Moment hierarchy for the spin-3/2 Heisenberg model on an eight-coordinated hexagonal net, J = (1, 0.3)

Spins 3/2 sit on an infinite eight-coordinated hexagonal net. Its 3D cell has three sites (A1 to A3), and A2(1,2,0) is A2 shifted by (1,2,0) cells. Each cell's twelve bonds form two symmetry classes:
class 1, J₁ = 1: A1–A2, A1–A2(1,2,0), A1–A3, A1–A3(2,1,0), A2–A3(0,0,1), A2–A3(1,−1,1) (making separate nets)
class 2, J₂ = 0.3: A1–A2(−1,0,0), A1–A2(2,2,0), A1–A3(0,1,0), A1–A3(2,0,0), A2–A3(1,1,1), A2–A3(0,−2,1) (making separate nets)
H = Σ J Sᵢ·Sⱼ counts each bond once, with ħ = 1. Bound the ground-state energy per site, e.

Bounds and proved ranges are rounded outwards (lower ends down, upper ends up), and a tiny safety margin can shift even round values. Gaps and percentages come from the printed numbers.

Let c₁, c₂ be the means of ⟨S·S⟩ over each class. Then e = 2c₁ + 0.6 c₂. Squares give a first bound. Their four-spin terms cancel by S×S = iS, and an unbonded pair is given its extreme S·S.
Let S be A1's spin, and L₁ the sum over A2, A2(1,2,0), A3, A3(2,1,0) and L₂ the sum over A2(−1,0,0), A2(2,2,0), A3(0,1,0), A3(2,0,0). For U = −8.6 S − 1.5 L₁ − 0.4 L₂ + iS×(L₁ + 0.3 L₂) and V = 12.9 + S·(L₁ + 0.3 L₂),
  0 ≤ U†·U + V² = 443.76 + 64.8 S·L₁ + 19.45 S·L₂ + 6L₁² + 3.45 L₁·L₂ + 0.4975 L₂².
On average S·L₁ = 4c₁, S·L₂ = 4c₂, L₁² ≤ 42, L₁·L₂ ≤ 36 and L₂² ≤ 42, so 259.2 c₁ + 77.8 c₂ ≥ −840.855.
Multiplying by 0.007712 gives e ≥ −6.48468 + R, with the remainder R = 0.00105 c₁ + 0.000007 c₂ (rounded away from zero). Since c₁ ≥ −15/4 and c₂ ≥ −15/4, R ≥ −0.00397. So e ≥ −6.4887.

Any state bounds e from above. These repeat a unit along the given cell vectors, perhaps with commuting or disjoint gates on top, so that interval arithmetic can evaluate them on the infinite lattice.
optimized unit | repeated by | e ≤
six unentangled spins | (1,0,0) (0,1,0) (0,0,2) | −5.85 + 10⁻⁶
six spins with 24 commuting gates exp(−iθSᶻSᶻ), one a bond, in local axes | (1,0,0) (0,1,0) (0,0,2) | −6.1750
two 6-site clusters | (1,2,0) (1,0,0) (0,0,2) | −5.9931
two 6-site clusters joined by six 2-site gates | (1,2,0) (1,0,0) (0,0,2) | −6.0736

The matrix ⟨P†Q⟩ over any list of operators is positive semidefinite in every state. A ground state averaged over symmetries keeps its energy, so entries can be equated under translations and 6 point operations, and many vanish or coincide by spin symmetries and time reversal. Optimizing over the remaining entries, or moments, is a semidefinite program, whose dual certificate is verified in interval arithmetic. The list is centred on A1, with 1 included, and reach is the sum of an operator's sites' distances from the centre, in bonds. For example, with A1, A2, A2(−1,0,0) as sites 0 to 2, the matrix's real part, summed over components, includes
P \ Q | S₀ | S₁ | S₂ | iS₀×S₁ | iS₀×S₂
S₀ | 15/4 | c₁ | c₂ | −c₁ | −c₂
S₁ | c₁ | 15/4 | ⟨S₁·S₂⟩ | c₁ | 0
S₂ | c₂ | ⟨S₁·S₂⟩ | 15/4 | 0 | c₂
iS₀×S₁ | −c₁ | c₁ | 0 | 225/16 − c₁ − ⟨(S₀·S₁)²⟩ | (15/4)⟨S₁·S₂⟩ − Re⟨(S₀·S₁)(S₀·S₂)⟩
iS₀×S₂ | −c₂ | 0 | c₂ | (15/4)⟨S₁·S₂⟩ − Re⟨(S₀·S₁)(S₀·S₂)⟩ | 225/16 − c₂ − ⟨(S₀·S₂)²⟩

rung | operators added (how many) | moments | e ≥ | relative gap to −6.1750 | uncertified c₁, c₂ | seconds
1 | Sᵢ to reach 1 (9) | 18 | −9.7501 | 58% | −3.75, −3.75 | <0.1
2 | Sᵢ·Sⱼ on bonds to reach 1 (8) | 36 | −9.7501 | 58% | −3.75, −3.75 | <0.1
3 | Sᵢ×Sⱼ on bonds to reach 1 (8) | 36 | −6.9163 | 12% | −2.73, −2.43 | <0.1
4 | rank-2 SᵢSⱼ on bonds to reach 1 (8) | 36 | −6.9163 | 12% | −2.73, −2.43 | <0.1
5 | three-spin products to reach 2 (112) | 846 | −6.4744 | 4.8% | −2.58, −2.19 | 0.8
6 | Sᵢ to reach 2 (57); Sᵢ·Sⱼ on bonds to reach 3 (64); Sᵢ×Sⱼ on bonds to reach 3 (64); rank-2 SᵢSⱼ on bonds to reach 3 (64) | 4271 | −6.3308 | 2.5% | −2.50, −2.23 | 24
Rank 2 is the symmetric traceless part of the tensor product. Three-spin products live on connected triples, as Sᵢ(Sⱼ·Sₖ) and Sᵢ·(Sⱼ×Sₖ). The levels of a four-arm star require 4c₁ ≥ −10.5, but rungs 1, 2, 3 and 4 have −15.00, −15.00, −10.92 and −10.92. Rung 5 has −10.32.

Starting from rung 5's −6.4744, each group of operators is either dropped or extended by one shell, and the extensions' gains were used to choose rung 6:
operators | e ≥ if dropped | next reach (how many) | moments | e ≥ if extended
Sᵢ | −6.8896 | 2 (57) | 2708 | −6.4281
Sᵢ·Sⱼ on bonds | −6.5619 | 3 (64) | 1655 | −6.4652
Sᵢ×Sⱼ on bonds | −9.0157 | 3 (64) | 2176 | −6.4289
rank-2 SᵢSⱼ on bonds | −6.4744 | 3 (64) | 2697 | −6.4744
three-spin products | −6.9163 | not run | – | –
Dropping Sᵢ×Sⱼ on bonds costs most, 2.5413 or 849% of that rung's gap. Of the extensions that were run, that of Sᵢ gains most, 0.0463 or 15% of that rung's gap.

Rung 6 raises the −6.4887 worked out above to −6.3308, with a separate certificate that isn't printed. So −6.3308 ≤ e ≤ −6.1750, which is 0.3250 to 0.4808 below the unentangled state's −5.85. Quantum Monte Carlo on 1200 sites at temperature 1/20 gives an uncertified −6.2067 ± 0.0012, 80% of the way from the lower bound to the upper. Minimizing and maximizing a mean under rung 5 and e ≤ −6.1750 bounds it too.
symmetry-averaged mean | rung 6, uncertified | best trial state | proved range
c₁ | −2.496 | −2.425 | −2.626 to −2.331
c₂ | −2.232 | −2.209 | −2.519 to −1.541
S·S on A1–A1(1,0,0) (2 steps) | 2.185 | not run | ≥ 1.186
S·S on A1–A1(0,1,0) (2 steps) | 2.185 | not run | ≥ 1.186
S·S on A1–A2(0,1,0) (3 steps) | −2.164 | not run | not run
S·S on A1–A2(1,0,0) (3 steps) | −2.155 | not run | not run

At other values of J₂, rung 5 and a state with commuting gates, its repeating unit and angles chosen afresh for each row, give these bounds, beside the rung's uncertified means:
J₂ | e ≥ | e ≤ | relative gap | c₁ | c₂ | S·S on A1–A1(1,0,0)
−0.3 | −6.5566 | −5.2046 | 26% | −2.62 | 2.20 | −2.52
−0.1 | −5.6821 | −4.8114 | 18% | −2.62 | 2.17 | −2.51
0.1 | −5.6345 | −5.3080 | 6.2% | −2.62 | −1.99 | 2.18
0.5 | −7.3727 | −7.0709 | 4.3% | −2.54 | −2.30 | 2.24
0.7 | −8.3066 | −7.9860 | 4.0% | −2.50 | −2.37 | 2.25
1.1 | −10.2393 | −9.8528 | 3.9% | −2.42 | −2.45 | 2.25